Sturmian bounds for H₈⁷⁺ as a piece of the triangular lattice

Nuclei 1–8, each of charge 1, are fixed in the xy plane at (0,1), (0,3), (1,0), (1,2), (2,3), (3,2), (4,1) and (5,2), with x in units of 0.6 and y in units of 0.6√3. An electron in ℝ³, at distances r₁, …, r₈ from them, has H = −½Δ − 1/r₁ − … − 1/r₈ in atomic units. We enclose its ground energy E.

Bounds are rounded outwards (lower ones down, upper ones up), and the ratios Mv/v up for E's lower bound and down for its upper one. Gaps and percentages of −E come from the printed bounds.

The point group is Cs, and no two sites are equivalent. The table gives the distances Rᵢⱼ, the potential of the other charges Zⱼ, and ⟨H⟩ (rounded up) in each nucleus's own 1s orbital. Distances, overlaps and matrices are shown rounded, but used unrounded.
site | to 1 | to 2 | to 3 | to 4 | to 5 | to 6 | to 7 | to 8 | Σ Zⱼ/Rᵢⱼ | 1s energy
1 | 0 | 2.08 | 1.2 | 1.2 | 2.4 | 2.08 | 2.4 | 3.17 | 3.78 | −3.87
2 | 2.08 | 0 | 3.17 | 1.2 | 1.2 | 2.08 | 3.17 | 3.17 | 3.57 | −3.68
3 | 1.2 | 3.17 | 0 | 2.08 | 3.17 | 2.4 | 2.08 | 3.17 | 3.16 | −3.42
4 | 1.2 | 1.2 | 2.08 | 0 | 1.2 | 1.2 | 2.08 | 2.4 | 4.71 | −4.48
5 | 2.4 | 1.2 | 3.17 | 1.2 | 0 | 1.2 | 2.4 | 2.08 | 4.13 | −4.08
6 | 2.08 | 2.08 | 2.4 | 1.2 | 1.2 | 0 | 1.2 | 1.2 | 4.71 | −4.48
7 | 2.4 | 3.17 | 2.08 | 2.08 | 2.4 | 1.2 | 0 | 1.2 | 3.78 | −3.87
8 | 3.17 | 3.17 | 3.17 | 2.4 | 2.08 | 1.2 | 1.2 | 0 | 3.51 | −3.63
Site 4 gives E ≤ −4.48, and merging all 8 units of charge gives E ≥ −32.

In the inner product of −½Δ + k²/2, k/rᵢ = Σₙ Pᵢₙ/n, where Pᵢₙ projects on the n² Sturmians of shell n about site i (hydrogen orbitals, all with exponent k). So H ≥ −k²/2 exactly when K = Σ ZᵢPᵢₙ/n is at most k (Birman–Schwinger). Past shell N, replacing 1/n by 1/(N+1) raises K and gives a lower bound on E, while replacing it by 0 gives an upper bound. As Σₙ Pᵢₙ = 1, either leaves a finite matrix.

For N = 1, K ≤ 4 + ½Σ ZᵢPᵢ₁, and that sum's nonzero eigenvalues are those of Mᵢⱼ = S(Rᵢⱼ)Zⱼ, with the overlap S(R) = (1+kR)e^(−kR). For a positive v, the top one lies between the least and greatest (Mv)ᵢ/vᵢ (Collatz–Wielandt). At k = 4.6, S(1.2) = 0.026, S(2.08) = 0.00074 and the rest are under 0.0005. Here are M and a v:
M | 1 | 2 | 3 | 4 | 5 | 6 | 7 | 8 | v | Mv/v
1 | 1 | 0.001 | 0.026 | 0.026 | <0.001 | 0.001 | <0.001 | <0.001 | 1 | 1.055
2 | 0.001 | 1 | <0.001 | 0.026 | 0.026 | 0.001 | <0.001 | <0.001 | 1 | 1.054
3 | 0.026 | <0.001 | 1 | 0.001 | <0.001 | <0.001 | 0.001 | <0.001 | 1 | 1.028
4 | 0.026 | 0.026 | 0.001 | 1 | 0.026 | 0.026 | 0.001 | <0.001 | 1 | 1.107
5 | <0.001 | 0.026 | <0.001 | 0.026 | 1 | 0.026 | <0.001 | 0.001 | 1 | 1.080
6 | 0.001 | 0.001 | <0.001 | 0.026 | 0.026 | 1 | 0.026 | 0.026 | 1 | 1.107
7 | <0.001 | <0.001 | 0.001 | 0.001 | <0.001 | 0.026 | 1 | 0.026 | 1 | 1.055
8 | <0.001 | <0.001 | <0.001 | <0.001 | 0.001 | 0.026 | 0.026 | 1 | 1 | 1.054
So K ≤ 4 + 1.107/2 ≤ 4.6, and E ≥ −10.58.
For the upper bound, K ≥ Σ ZᵢPᵢ₁. At k = 2, S(1.2) = 0.308, S(2.08) = 0.081, S(2.4) = 0.048 and S(3.17) = 0.013. Here are M and a v:
M | 1 | 2 | 3 | 4 | 5 | 6 | 7 | 8 | v | Mv/v
1 | 1 | 0.081 | 0.308 | 0.308 | 0.048 | 0.081 | 0.048 | 0.013 | 5 | 2.015
2 | 0.081 | 1 | 0.013 | 0.308 | 0.308 | 0.081 | 0.013 | 0.013 | 5 | 2.168
3 | 0.308 | 0.013 | 1 | 0.081 | 0.013 | 0.048 | 0.081 | 0.013 | 3 | 2.063
4 | 0.308 | 0.308 | 0.081 | 1 | 0.308 | 0.308 | 0.081 | 0.048 | 8 | 2.074
5 | 0.048 | 0.308 | 0.013 | 0.308 | 1 | 0.308 | 0.048 | 0.081 | 7 | 2.056
6 | 0.081 | 0.081 | 0.048 | 0.308 | 0.308 | 1 | 0.308 | 0.308 | 8 | 2.082
7 | 0.048 | 0.013 | 0.081 | 0.081 | 0.048 | 0.308 | 1 | 0.308 | 5 | 2.106
8 | 0.013 | 0.013 | 0.013 | 0.048 | 0.081 | 0.308 | 0.308 | 1 | 5 | 2.024
So K reaches 2.015 ≥ 2, and E ≤ −2.

More shells, with k tuned, give these bounds in interval arithmetic. Only functions invariant under Cs are needed, as the ground state is positive.
N | functions | tail 8/(N+1) | lower | upper | gap/(−E) | time
1 | 8 | 4 | −10.4 | −2.0 | 162% | 40 ms
2 | 32 | 8/3 | −6.39 | −3.21 | 61% | 30 ms
3 | 80 | 2 | −5.51 | −4.14 | 26% | 30 ms
4 | 160 | 8/5 | −5.28 | −4.75 | 10% | 50 ms
6 | 448 | 8/7 | −5.207 | −5.140 | 1.3% | 0.1 s
8 | 960 | 8/9 | −5.197 | −5.176 | 0.41% | 0.7 s
10 | 1760 | 8/11 | −5.1934 | −5.1836 | 0.19% | 2.9 s
From N = 6 to 10 the gap falls like N^−3.8. The upper bound passes site 4's −4.48 by N = 4. An uncertified Ritz calculation in 380 Gaussians gives −5.1897.

A cut only misprices the weight beyond it. Here, uncertified, are the N = 10 trial state's weights ⟨Pᵢₙ⟩ in percent, the Gaussians' ⟨1/rᵢ⟩ = −∂E/∂Zᵢ, and the same derivative of the N = 2 lower bound.
site | n=1 | 2 | 3 | 4 | 5 | 6 | 7 | n>7 | ⟨1/rᵢ⟩ | at N=2
1 | 4.4 | 14.2 | 28.7 | 30.6 | 15.4 | 3.9 | 1.2 | 1.6 | 0.642 | 1.04
2 | 5.0 | 17.5 | 31.9 | 27.1 | 11.6 | 3.7 | 1.4 | 1.8 | 0.676 | 1.22
3 | 0.6 | 3.6 | 13.1 | 27.1 | 30.5 | 16.5 | 4.5 | 4.1 | 0.460 | 0.963
4 | 32.9 | 37.8 | 21.0 | 6.0 | 1.4 | 0.4 | 0.1 | 0.4 | 1.19 | 1.64
5 | 15.6 | 33.1 | 33.4 | 13.8 | 2.5 | 0.7 | 0.3 | 0.6 | 0.932 | 1.49
6 | 32.1 | 36.8 | 22.9 | 6.4 | 1.0 | 0.3 | 0.1 | 0.4 | 1.18 | 1.61
7 | 4.9 | 15.5 | 28.1 | 28.1 | 15.6 | 4.7 | 1.4 | 1.7 | 0.653 | 1.10
8 | 3.1 | 11.8 | 25.1 | 28.6 | 19.1 | 7.8 | 2.1 | 2.4 | 0.591 | 1.10
So ⟨−½Δ⟩ ≈ −5.190 + 0.642 + 0.676 + 0.460 + 1.19 + 0.932 + 1.18 + 0.653 + 0.591 ≈ 1.1. Cutting only some sites from 6 shells to 2 drops the lower bound from −5.207 to −5.445 for {3} (4.6% of −E), −5.375 for {8} (3.2%), −5.346 for {7} (2.7%), −5.343 for {1} (2.6%), −5.329 for {2} (2.4%), −5.251 for {5} (0.85%), −5.230 for {4} (0.44%) and −5.229 for {6} (0.42%).

Multiplying every length by t, at N = 6, with the nuclear repulsion U ≥ 15.67/t:
t | E | gap/(−E) | E + U at least
0.25 | [−13.723, −13.700] | 0.17% | 48.9
0.5 | [−8.721, −8.689] | 0.37% | 22.6
0.75 | [−6.486, −6.440] | 0.71% | 14.4
1 | [−5.207, −5.140] | 1.3% | 10.4
1.25 | [−4.38, −4.27] | 2.6% | 8.15
1.5 | [−3.80, −3.64] | 4.4% | 6.64
2 | [−3.04, −2.78] | 9.4% | 4.79
E rises with t (Lieb–Simon), so each row's lower bound holds out to the next, starting from −32 at t = 0. That keeps E + U above hydrogen's −0.5 for all t ≤ 2.